Is there a complete gap above band 1 of a tetragonal lattice with space group P4̄2m?

An atom in the infinite continuum has H = −∇² + V with

V = 0.5 cos z − 0.6 (cos x + cos y) + sin x sin y sin z.

The coordinates are the phases bᵢ·r of the cell's reciprocal basis, so ∇² = ∂x² + ∂y² + 0.75∂z², with energies in units of ħ²b₁²/2m. Reciprocal vectors G = (h, j, l) have integer entries, and |G|² = h² + j² + 0.75l². Bound Δ = min E₂(k) − max E₁(k), over the whole Brillouin zone of the primitive cell.

Bounds are rounded outwards (lower ones down, upper ones up), and squared distances are rounded up. Percentages and bounds on Δ come from the printed numbers, unless marked “before rounding” or “by slope”.

Term by term V ≥ −(0.5×1 + 0.6×2 + 1×1) = −2.7, and subdividing the cell proves V ≥ v = −1.71. Treated as separate oscillators (uncertified), the wells give Δ ≈ 0.87.

well at (in units of π) | per primitive cell | V | curvatures κ | quanta √(2κ) | lowest level
(0, 0, 1) | 1 | −1.70 | 0.375, 0.600, 0.600 | 0.866, 1.10, 1.10 | −0.17

Symmetry and time reversal leave 1/16 of the zone, a polyhedron with corners Γ = (0, 0, 0), Z = (0, 0, 1/2), X = (1/2, 0, 0), R = (1/2, 0, 1/2), M = (1/2, 1/2, 0) and A = (1/2, 1/2, 1/2), where |k|² ≤ 11/16. Plane waves up to a cutoff give upper bounds. On the rest H(k) ≥ d(G) = (|G| − |k|max)² − 1.71. If every d exceeds 0.4, subtracting Σ V|G⟩⟨G|V/(d − 0.4) over them (Schur) gives a lower matrix, whose levels below 0.4 are lower bounds at every k. Where a coarse search puts the edges, the two matrices give:

G² up to | waves | least d | E₁ at A | E₂ at Z
3 | 29 | (√4 − 0.829)² − 1.71 ≈ −0.3 | ≤ −0.241, no lower bound | ≤ 0.047, no lower bound
5.75 | 81 | (√6.75 − 0.829)² − 1.71 ≈ 1.4 | [−0.314, −0.296] | [0.0204, 0.0254]
9.75 | 147 | (√10 − 0.829)² − 1.71 ≈ 3.7 | [−0.3031, −0.3017] | [0.02379, 0.02405]
14.75 | 277 | (√15.75 − 0.829)² − 1.71 ≈ 8.1 | [−0.302475, −0.302448] | [0.023932, 0.023936]

With 277 waves, the symmetry points and corners show that Δ ≤ 0.024 + 0.303 = 0.327:

k | levels for V = 0 | E₁ | E₂
Γ | 0, 3/4 (×2) | [−0.489, −0.488] | [0.328, 0.329]
Z | 3/16 (×2) | [−0.443, −0.442] | [0.023, 0.024]
X | 1/4 (×2) | [−0.419, −0.418] | [0.143, 0.144]
R | 7/16 (×4) | [−0.373, −0.372] | [0.091, 0.092]
M | 1/2 (×4) | [−0.349, −0.348] | [0.207, 0.208]
A | 11/16 (×8) | [−0.303, −0.302] | [0.156, 0.157]

In between, use that H(k) − |k|² is affine in k. Cut the domain into eight cells and freeze the lowest state of each centre. Its energy is at least E₁ and convex in k, so the corners prove E₁ ≤ −0.166:

corners (worst 6 cells) | top Ritz value there
(1/4, 1/4, 1/4), X, M, A | −0.348, −0.320, −0.274, −0.166
Γ, X, M, (1/4, 1/4, 1/4) | −0.393, −0.346, −0.192, −0.382
(1/4, 1/4, 1/4), (1/4, 1/4, 1/2), R, A | −0.349, −0.355, −0.301, −0.194
(1/4, 1/4, 1/4), (1/2, 1/4, 1/4), R, A | −0.339, −0.344, −0.306, −0.199
Γ, Z, R, (1/4, 1/4, 1/4) | −0.408, −0.384, −0.229, −0.380
Γ, X, R, (1/4, 1/4, 1/4) | −0.396, −0.350, −0.241, −0.379

For E₂, cut the domain afresh, and in each cell add to the lower matrix a large multiple of the projector on the centre's lowest state. That has rank one, so the least eigenvalue μ is still at most E₂. For any point c, μ − |k − c|² is concave in k, so its least value at the corners bounds the whole cell. With rounded entries this gives E₂ ≥ −0.035:

corners (worst 6 cells) | μ there | c | squared distance to c | least difference
(1/4, 0, 1/4), Z, R, (1/4, 1/4, 1/4) | 0.148, 0.005, 0.057, 0.176 | (0.2, 0, 0.5) | 0.050, 0.040, 0.090, 0.112 | −0.035
Γ, Z, (1/4, 0, 1/4), (1/4, 1/4, 1/4) | 0.300, −0.032, 0.162, 0.191 | Z | 0.188, 0, 0.110, 0.172 | −0.032
(1/4, 1/4, 1/4), Z, R, (1/4, 1/4, 1/2) | 0.153, 0.018, 0.078, 0.078 | (0.19, 0, 0.5) | 0.113, 0.037, 0.097, 0.067 | −0.019
(1/4, 1/4, 1/4), X, M, A | 0.188, 0.135, 0.152, 0.067 | (0.5, 0.29, 0.29) | 0.066, 0.148, 0.108, 0.078 | −0.013
Γ, X, R, (1/4, 1/4, 1/4) | 0.311, 0.092, 0.003, 0.188 | (0.47, 0, 0.37) | 0.324, 0.104, 0.014, 0.122 | −0.013
(1/4, 1/4, 1/4), X, R, A | 0.186, 0.135, 0.054, 0.086 | (0.5, 0.22, 0.36) | 0.073, 0.146, 0.064, 0.094 | −0.011

Conversely, E₁ ≥ −0.302475 at A and E₂ ≤ 0.023936 at Z, so Δ ≤ 0.326411. The slack is the distance to that, as a share of its size. Now bisect the worst cell repeatedly, each half keeping its parent's bound if that is better. Here the corner values and distances aren't rounded. For comparison, the last column uses only that √(E + 1.71) has slope at most 1 in k, with at least as many cells.

cells | max E₁ ≤ | min E₂ ≥ | Δ ≥ | slack | time | Δ ≥, by slope
3 + 3 | −0.077 | −0.093 | −0.016 | 105% | 0.5 s | −1.823
8 + 8 | −0.166 | −0.034 | 0.132 | 60% | 1.6 s | −1.266
40 + 40 | −0.292 | 0.023 | 0.315 | 3.5% | 8.9 s | −0.552
200 + 40 | −0.30244 | 0.02322 | 0.32566 | 0.23% | 15 s | −0.092

So 0.32566 ≤ Δ ≤ 0.326411, and the gap is complete. Before rounding, the cutoff's uncertainty in the two levels behind the upper bound makes up 4.1% of this interval. Discarding the cells whose bounds rule them out puts the maximum within 0.028 of A and the minimum within 0.089 of Z, up to symmetry, so the gap is indirect. The oscillator estimate is about 2.7 times the gap.

The same proof at other depths gives:

V scaled by | max E₁ | min E₂ | Δ
0.25 | [0.462, 0.463] | [0.221, 0.222] | [−0.242, −0.240]
0.5 | [0.220, 0.221] | [0.201, 0.202] | [−0.020, −0.018]
0.75 | [−0.035, −0.034] | [0.132, 0.133] | [0.166, 0.168]
1 | [−0.302475, −0.30244] | [0.02322, 0.023936] | [0.32566, 0.326411]

The gap opens between 0.5 and 0.75 times this depth.